A dodecomino in the magnetic field B = 1.5

· ■ ■ · ·
■ ■ ■ ■ ■
■ ■ ■ ■ ■

These unit squares have the origin at the picture's lower left corner. Bound the lowest eigenvalue λ₁ of the continuum (−i∇ − A)², with curl A = B and hard walls.

Bounds, including that on |A|, are rounded outwards (lower ones down, upper ones up). Percentages come from the printed bounds.

The flux is 1.5×12/2π = 2.86 quanta. Take A = B(−0.6y + 0.7, 0.4x − 1).

hull corner | A/B | squared
(0, 0) | (0.7, −1) | 1.49
(5, 0) | (0.7, 1) | 1.49
(5, 2) | (−0.5, 1) | 1.25
(3, 3) | (−1.1, 0.2) | 1.25
(1, 3) | (−1.1, −0.6) | 1.57
(0, 2) | (−0.5, −1) | 1.25

So |A| ≤ 1.26B, and by the triangle inequality no √λₙ moves faster than 1.26 per unit of B. If the bound so carried for level n exceeds Ritz value n − 1, Lehmann–Goerisch restores tight lower bounds below n. Each step thus spends at least one level. At B = 0, where Lehmann–Goerisch starts the chain from Liu's bound on a higher level, 2.2070 ≤ λ₁ ≤ 2.2072. Each row carries one bound to the next field, checks it against the Ritz value below it, and encloses λ₁ there.

at the old B | new B | carried bound | Ritz | λ₁
λ₁₈ ≥ 24.59 | 0.11 | (√24.59 − 0.1386)² ≥ 23.23 | λ₁₇ ≤ 22.99 | 2.208 to 2.209
λ₁₆ ≥ 22.54 | 0.19 | (√22.54 − 0.1008)² ≥ 21.59 | λ₁₅ ≤ 21.45 | 2.212 to 2.213
λ₁₅ ≥ 21.29 | 0.3 | (√21.29 − 0.1386)² ≥ 20.03 | λ₁₄ ≤ 19.88 | 2.219 to 2.221
λ₁₄ ≥ 19.85 | 0.35 | (√19.85 − 0.063)² ≥ 19.29 | λ₁₃ ≤ 19.19 | 2.224 to 2.225
λ₁₃ ≥ 19.02 | 0.56 | (√19.02 − 0.2646)² ≥ 16.78 | λ₁₂ ≤ 16.64 | 2.251 to 2.252
λ₁₂ ≥ 16.61 | 0.62 | (√16.61 − 0.0756)² ≥ 15.99 | λ₁₁ ≤ 15.93 | 2.261 to 2.262
λ₁₁ ≥ 15.83 | 0.73 | (√15.83 − 0.1386)² ≥ 14.74 | λ₁₀ ≤ 14.65 | 2.282 to 2.283
λ₁₀ ≥ 14.58 | 0.88 | (√14.58 − 0.189)² ≥ 13.17 | λ₉ ≤ 13.03 | 2.316 to 2.317
λ₉ ≥ 13.00 | 0.98 | (√13.00 − 0.126)² ≥ 12.10 | λ₈ ≤ 12.01 | 2.342 to 2.343
λ₈ ≥ 11.98 | 1.06 | (√11.98 − 0.1008)² ≥ 11.29 | λ₇ ≤ 11.25 | 2.365 to 2.366
λ₇ ≥ 11.19 | 1.21 | (√11.19 − 0.189)² ≥ 9.961 | λ₆ ≤ 9.837 | 2.412 to 2.414
λ₆ ≥ 9.786 | 1.37 | (√9.786 − 0.2016)² ≥ 8.565 | λ₅ ≤ 8.476 | 2.469 to 2.471
λ₅ ≥ 8.448 | 1.5 | (√8.448 − 0.1638)² ≥ 7.522 | λ₄ ≤ 6.692 | 2.52109 to 2.52135

After 13 steps with 1141 quintic functions (4.2 s), 2.52109 ≤ λ₁ ≤ 2.52135, a width of 0.083% of the magnetic shift, which is about 2.52135 − 2.2070 = 0.31435. Also 3.807 ≤ λ₂ ≤ 3.809 and 5.158 ≤ λ₃ ≤ 5.160. The Landau bound λ₁ ≥ B reaches 59% of λ₁, and the diamagnetic bound, which is the field-free 2.2070, reaches 88%. Uncertified, the field-free state has the position covariance C ≈ [0.552, −0.037; −0.037, 0.244], so its shift B² det C/tr C ≈ 0.377 in the best linear gauge is 1.20 times the true one.